A two-dimensional donor in a magnetic field and a parabolic dot, with a flux line: moment bounds

In effective atomic units H = ½(p + A)² + (9/32)r² − 1/r in the continuum plane, with A_φ = r + 0.5/r and no spin. Enclose E, the lowest level that goes as e^(imφ) with m = −2 and vanishes at the origin.

Bounds are rounded outwards (lower ones down, upper ones up). Gaps and percentages come from the printed numbers.

The radial potential is 1.125/r² − 1/r − 1.5 + 0.78125r². Without the charge, the lowest radial function is g = r^(3/2) exp(−0.625r²), at 1.625. Write E = 1.625 − b. Then b > 0, and dropping the r² term gives b ≤ 3.25.

The true radial function ψ is positive, so μⱼ = ∫rʲgψ dr are moments of a positive measure. Testing the equation against rʲg gives (b + 1.25j)μⱼ₊₁ = μⱼ + ½j(j + 3)μⱼ₋₁. From μ₀ = 1,
  μ₁ = 1/b
  μ₂ = (μ₁ + 2μ₀)/(b + 1.25) = (4 + 8b)/[b(5 + 4b)]
  μ₃ = (μ₂ + 5μ₁)/(b + 2.5) = (58 + 56b)/[b(5 + 4b)(5 + 2b)]
  μ₄ = (μ₃ + 9μ₂)/(b + 3.75) = (952 + 1952b + 576b²)/[b(5 + 4b)(5 + 2b)(15 + 4b)]
  μ₅ = (μ₄ + 14μ₃)/(b + 5) = (13132 + 16960b + 3712b²)/[b(5 + 4b)(5 + 2b)(15 + 4b)(5 + b)]
  μ₆ = (μ₅ + 20μ₄)/(b + 6.25) = (433328 + 924800b + 401408b² + 46080b³)/[b(5 + 4b)(5 + 2b)(15 + 4b)(5 + b)(25 + 4b)]

So every Hankel determinant of the moments is positive. Each is cleared of positive factors here, and solved within the interval left so far.
  μ₀μ₂ − μ₁²: −5 + 8b² > 0, so b ≥ 0.79056.
  μ₁μ₃ − μ₂²: 105 + 80b − 112b² − 64b³ > 0, so b ≤ 1.0262.
  3×3, from μ₀ to μ₄: 7750 − 9375b − 53800b² − 17600b³ + 51840b⁴ + 39424b⁵ + 7168b⁶ > 0, so b ≥ 0.87201.
  3×3, from μ₁ to μ₅: 4961000 + 14636125b + 10921900b² − 8955200b³ − 19564160b⁴ − 12062464b⁵ − 3127296b⁶ − 290816b⁷ > 0, so b ≤ 0.88595.

To illustrate, take b a little off the final result. At b = 0.87, μ₁ to μ₄ are 1.14943, 1.48558, 2.14620 and 3.35853, and the matrix from μ₀ has pivots 1.00, 0.164 and −0.019. At b = 0.89, μ₁ to μ₅ are 1.12360, 1.45962, 2.08779, 3.28112 and 5.51955, and the matrix from μ₁ has pivots 1.12, 0.192 and −0.049. So both are excluded.

Exact root isolation continues this, with abs(b) taken at the last upper bound:
last moment | degree in b | b ≥ | b ≤ | gap/abs(b) | seconds
μ₂ | 2 | 0.7 | 3.3 | 3.0 | <0.001
μ₃ | 3 | 0.79 | 1.03 | 0.27 | 0.001
μ₄ | 6 | 0.87 | 1.03 | 0.18 | 0.002
μ₅ | 7 | 0.872 | 0.886 | 0.016 | 0.003
μ₆ | 12 | 0.8788 | 0.8860 | 0.0082 | 0.006
μ₇ | 14 | 0.87885 | 0.87982 | 0.0011 | 0.007
μ₈ | 20 | 0.87938 | 0.87982 | 5.0e-4 | 0.01
μ₉ | 22 | 0.879385 | 0.879455 | 8.0e-5 | 0.01
μ₁₀ | 30 | 0.879425 | 0.879455 | 3.4e-5 | 0.03
μ₁₁ | 33 | 0.8794253 | 0.8794305 | 5.9e-6 | 0.04
μ₁₂ | 42 | 0.8794284 | 0.8794305 | 2.4e-6 | 0.1
μ₁₃ | 45 | 0.87942845 | 0.87942883 | 4.3e-7 | 0.1
So 0.74557117 ≤ E ≤ 0.74557155. First-order theory gives b ≈ √1.25·Γ(2)/Γ(5/2) ≈ 0.8410, which understates the binding by 4.4%.